Thermal correlation of the spin-½ XYZ model on the branched chain at T = 16

The infinite branched chain has sites A, B and C in each cell (x). With a bare letter meaning cell 0, the bonds of type 1 are the translates of A–C and A–C(−1); those of type 2 are the translates of A–B. Each site has Pauli matrices X, Y, Z, and H is the sum of −XᵢXⱼ − 2 YᵢYⱼ − 3 ZᵢZⱼ over bonds of type 1 and −(1/2) XᵢXⱼ − YᵢYⱼ − (3/2) ZᵢZⱼ over bonds of type 2. Bound ⟨Z₁Z₂⟩, where spin 1 is on A and spin 2 is on C, in any equilibrium state at temperature T = 16 that has all of H's symmetries.

Bounds are rounded outwards (lower ones down, upper ones up), unless marked "about". Gaps come from the printed numbers.

In equilibrium no local operator a can lower the free energy, which gives the energy–entropy balance ⟨a†[H,a]⟩/T ≥ ⟨a†a⟩ ln(⟨a†a⟩/⟨aa†⟩). The right side is convex, and so at least its tangent (1 + t)⟨a†a⟩ − c⟨aa†⟩ whenever c ≥ eᵗ.

Number the nearby sites 3 = C(−1), 4 = B, 5 = A(1). Then [H, X₁] = 4iZ₁Y₂ − 6iY₁Z₂ + 4iZ₁Y₃ − 6iY₁Z₃ + 2iZ₁Y₄ − 3iY₁Z₄ and [H, Z₁] = 2iY₁X₂ − 4iX₁Y₂ + 2iY₁X₃ − 4iX₁Y₃ + iY₁X₄ − 2iX₁Y₄, and so on. Symmetry, with complex conjugation, reduces the averages needed below to m₁ = ⟨Z₁Z₂⟩, m₂ = ⟨X₁X₂⟩, m₃ = ⟨Y₁Y₂⟩, m₄ = ⟨Z₁Z₅⟩, m₅ = ⟨Y₁Y₄⟩ and m₆ = ⟨X₁X₄⟩. Each inequality is scaled to whole numbers.

For a lower bound:
a = −iY₂ − Z₁X₂ has ⟨a†a⟩ = 2 − 2m₁, ⟨aa†⟩ = 2 + 2m₁ and ⟨a†[H,a]⟩ = −12 + 24m₁ + 8m₂ + 12m₃ − 12m₄ + 2m₅ + m₆, and with t = 1/8, c = 17/15 gives −176 + 1444m₁ + 120m₂ + 180m₃ − 180m₄ + 30m₅ + 15m₆ ≥ 0.
As no m exceeds 1 in size, m₁ ≥ −349/1444, about −0.242.

For an upper bound:
a = −iY₂ + Z₁X₂ has ⟨a†a⟩ = 2 + 2m₁, ⟨aa†⟩ = 2 − 2m₁ and ⟨a†[H,a]⟩ = 12 + 24m₁ + 8m₂ + 4m₃ + 12m₄ + 2m₅ + m₆, and with t = 1, c = 11/4 gives 36 − 128m₁ + 8m₂ + 4m₃ + 12m₄ + 2m₅ + m₆ ≥ 0.
As no m exceeds 1 in size, m₁ ≤ 63/128, about 0.492.

Imposing this for every a on k connected sites, at 12 equally spaced t up to ±0.6875, with stationarity and positive density matrices on k + 1 sites, is a semidefinite program. Gaps are relative to a 14-site cluster's uncertified 0.18.
k | shapes of k sites | unknown averages | m₁ ≥ | m₁ ≤ | gap | time
1 | 3 | 6 | −0.290 | 1.000 | 717% | 0.5 s
2 | 2 | 15 | 0.095 | 0.285 | 106% | 0.3 s
3 | 3 | 78 | 0.140 | 0.219 | 44% | 3 s

At k = 3, the range is [−0.996, 0.990] without the balance inequalities, [0.139, 0.368] with only the negative t, [0.118, 0.219] with only the positive t, and [0.140, 0.223] with four t up to ±0.5625. Leaving out stationarity changes neither end by as much as 0.001. At other temperatures, with the t spaced to suit, it is [0.044, 0.049] at T = 64, [0.082, 0.101] at T = 32, [0.195, 0.481] at T = 8 and [0.207, 0.822] at T = 4.